Delsarte–Yudin bounds for 68 particles on the sphere S² with the Riesz repulsion 1/r⁶

N = 68 classical particles lie on the unit sphere in ℝ³, and r is the chord between two. The energy E sums 1/r⁶ over all 2278 pairs, and E₀ is its minimum.

Bounds are rounded outwards (lower ones down, upper ones up). Gaps come from the printed bounds, and shares of the gap are rounded so that they add up.

With t = x·y = 1 − r²/2, a pair has f(t) = 1/(2 − 2t)³. The zonal polynomials of S² are P₁ = t, P₂ = (3t² − 1)/2, P₃ = (5t³ − 3t)/2, P₄ = (35t⁴ − 30t² + 3)/8, P₅ = (63t⁵ − 70t³ + 15t)/8, P₆ = (231t⁶ − 315t⁴ + 105t² − 5)/16, … By the addition theorem, each structure factor S_k = 1 + (1/34) Σ_pairs P_k(t) is a sum of squares. For h = Σ c_k P_k,
E = 2312 c₀ − 34 h(1) + Σ_pairs (f − h) + 34 Σ_(k≥1) c_k S_k,
so E₀ ≥ 2312 c₀ − 34 h(1) if h ≤ f and c₁, c₂, … ≥ 0.

Where should h touch f? The uniform moments are ⟨t^j⟩ = 0, 1/3, 0, 1/5, 0, 1/7, 0, 1/9, 0, … If S₁ to S_m vanished, a particle's 67 partners would have Σ t^j = 68⟨t^j⟩ − 1 = −1, 65/3, −1, 63/5, −1, 61/7, −1, 59/9, −1, … up to j = m. Rule m, the Gauss or Radau quadrature for these sums, puts w partners at each root t of a polynomial. As f's derivatives are nonnegative, its Hermite interpolant there is an h ≤ f. Each has c_k ≥ 0, and proves E₀ ≥ 34 Σ w f. The last column is the rule's own 1 + Σ w P_(m+1)(t), which no real configuration can make negative. The table skips some m, and its entries are calculated from the unrounded t and w.
m | polynomial | t (w) | f(t) | lower bound | S_(m+1)
1 | 67t + 1 | −0.015 (67) | 0.1196 | 272 | −32
2 | (t + 1)(99t − 31) | −1 (16.74), 0.313 (50.26) | 0.01563, 0.3857 | 668 | −35
3 | 96t² + 3t − 31 | −0.584 (33.46), 0.553 (33.54) | 0.03145, 1.398 | 1630 | −24
4 | (t + 1)(155t² − 56t − 31) | −1 (7.43), −0.302 (34.28), 0.663 (25.29) | 0.01563, 0.05668, 3.265 | 2878 | −26
5 | 295t³ + 15t² − 171t − 3 | −0.779 (18.56), −0.018 (29.7), 0.745 (18.74) | 0.02222, 0.1187, 7.562 | 4952 | −20
7 | 455t⁴ + 35t³ − 375t² − 15t + 36 | −0.864 (11.58), −0.354 (21.72), 0.313 (21.76), 0.828 (11.93) | 0.01930, 0.05041, 0.3856, 24.37 | 10218 | −16
10 | (t + 1)(4389t⁵ − 1365t⁴ − 3990t³ + 910t² + 665t − 65) | −1 (1.83), −0.809 (10.54), −0.409 (16.02), 0.091 (17.23), 0.559 (13.93), 0.879 (7.45) | 0.01563, 0.02112, 0.04467, 0.1664, 1.462, 69.81 | 18513 | −13
13 | degree 7 | −0.953 (4.05), −0.762 (8.78), −0.451 (12.08), −0.070 (13.42), 0.318 (12.66), 0.656 (10.01), 0.894 (5.99) | 0.01678, 0.02286, 0.04095, 0.1019, 0.3944, 3.062, 103.7 | 22400 | −3.3
14 | degree 8 | −1 (0.85), −0.909 (5.16), …, 0.334 (12.14), 0.660 (9.76), 0.894 (5.94) | 0.01563, 0.01797, …, 0.4235, 3.188, 105.1 | 22525 | 5.3
At m = 15, the rule has a root outside (−1, 1). Rule 14 has S₁₆ = 15, S₁₇ = −5.9, S₁₈ = −2.9, S₁₉ = 0.96, S₂₀ = −0.34.

For an explicit h of degree 5, round the nodes to −0.8, −0.8, 0, 0, 0.7, 0.7 (doubled where h is tangent). Calculated unrounded and shown to 4 decimals, f's divided differences are
order 0: 0.0214, 0.0214, 0.125, 0.125, 4.6296, 4.6296
order 1: 0.0357, 0.1295, 0.375, 6.4352, 46.2963
order 2: 0.1172, 0.3069, 8.6574, 56.9444
order 3: 0.2372, 5.567, 68.9815
order 4: 3.5532, 42.2763
order 5: 25.8154
h = 0.0214 + 0.0357(t + 0.8) + 0.1172(t + 0.8)² + 0.2372(t + 0.8)²t + 3.5532(t + 0.8)²t² + 25.8154(t + 0.8)²t²(t − 0.7)
= 0.125 + 0.375t − 8.7946t² − 6.4691t³ + 26.7871t⁴ + 25.8154t⁵
= 2.5509 + 7.5573 P₁ + 9.4438 P₂ + 8.8859 P₃ + 6.1228 P₄ + 3.2781 P₅.
Here f − h = (t + 0.8)²t²(t − 0.7)² f⁽⁶⁾(ξ)/720 ≥ 0, h(1) = 37.8388 and E₀ ≥ 4611.

Rule 14 violates S₁₇ ≥ 0. Linear programs go further, with h ≤ f proved in interval arithmetic.
degree | k > 14 held at S_k ≈ 0 | nearest shells t (w) with w ≥ 0.01, uncertified | lower bound | next S_k ≤ −0.002 (k ≤ 38) | seconds
17 | 17 | 0.336 (12.04), 0.661 (9.73), 0.894 (5.93) | 22535 | S₁₈ = −8.8 | 0.1
18 | 17, 18 | 0.343 (11.69), 0.662 (9.65), 0.894 (5.92) | 22559 | S₁₉ = −8.4 | 0.1
19 | 17, 18, 19 | 0.36 (10.54), 0.664 (9.49), 0.894 (5.9) | 22593 | S₂₀ = −7.6 | 0.1
20 | 17, 18, 19, 20 | 0.398 (7.43), 0.667 (9.24), 0.894 (5.88) | 22631 | S₂₁ = −7.4 | 0.1
38 | 17, 18, 19, 20, 21, 22, 23, 24, 25, 29, 30, 34, 35, 36, 37, 38 | 0.611 (5.58), 0.701 (4.83), 0.895 (5.78) | 22794 | – | 0.2

The best of 1000 numerical descents has, numerically, the point group D2, 17 kinds of site and the Delaunay coordinations 5 (×12), 6 (×56), with t from −0.996 to 0.909. Its verified energy gives 22794 ≤ E₀ ≤ 23668. Relative to the upper bound, the gap is 99% at degree 1, 97% at 2, 93% at 3, 88% at 4, 79% at 5, 57% at 7, 22% at 10, 5.4% at 13, 4.8% at 14, 4.8% at 17, 4.7% at 18, 4.5% at 19, 4.4% at 20 and 3.7% at 38.

Of the remaining gap of 874, Σ (f − h) supplies 60.9% (all shares are uncertified, and from unrounded values). Here the trial's pairs are assigned to the relaxed optimum's nearest shell in t, for the first 7 of 15:
r | partners, relaxed | partners, trial | share of gap
0.458 | 5.78 | 5.82 | 53.7%
0.773 | 4.83 | 4.88 | 2.3%
0.882 | 5.58 | 5.76 | 0.3%
1.099 | 1.93 | 2.53 | under 0.1%
1.155 | 6.96 | 5.88 | under 0.1%
1.257 | 4.23 | 4.88 | under 0.1%
1.415 | 4.14 | 3.71 | under 0.1%
The S_k supply 39.1%, with 21.0% from those that the next table leaves out. Forbidding P_k at degree 38 adds the last column to the relative gap. A 0 means zero within the solvers' tolerance.
k | c_k | relaxed S_k | trial S_k | share of gap | loss
1 | 82.4 | 0 | 0 | 0% | 96%
2 | 125 | 0 | 0.00026 | 0.1% | 94%
11 | 29.3 | 0 | 0.037 | 4.2% | 15%
12 | 13.6 | 0 | 0.031 | 1.6% | 8.1%
13 | 5.49 | 0 | 0.034 | 0.7% | 3.0%
14 | 0 | 0.35 | 2.0 | 0% | 0
15 | 0 | 9.7 | 7.4 | 0% | 0
16 | 0 | 3.0 | 2.1 | 0% | 0
17 | 2.58 | 0 | 0.71 | 7.2% | 0.64%
18 | 3.17 | 0 | 0.35 | 4.3% | 0.64%

No slack term can exceed the gap, so a ground state has every r ≥ 0.29 (by interval bounds on the last f − h; the trial's least is 0.426) and S₁ ≤ 874/(34c₁) ≤ 0.32, or |Σx| ≤ 4.7.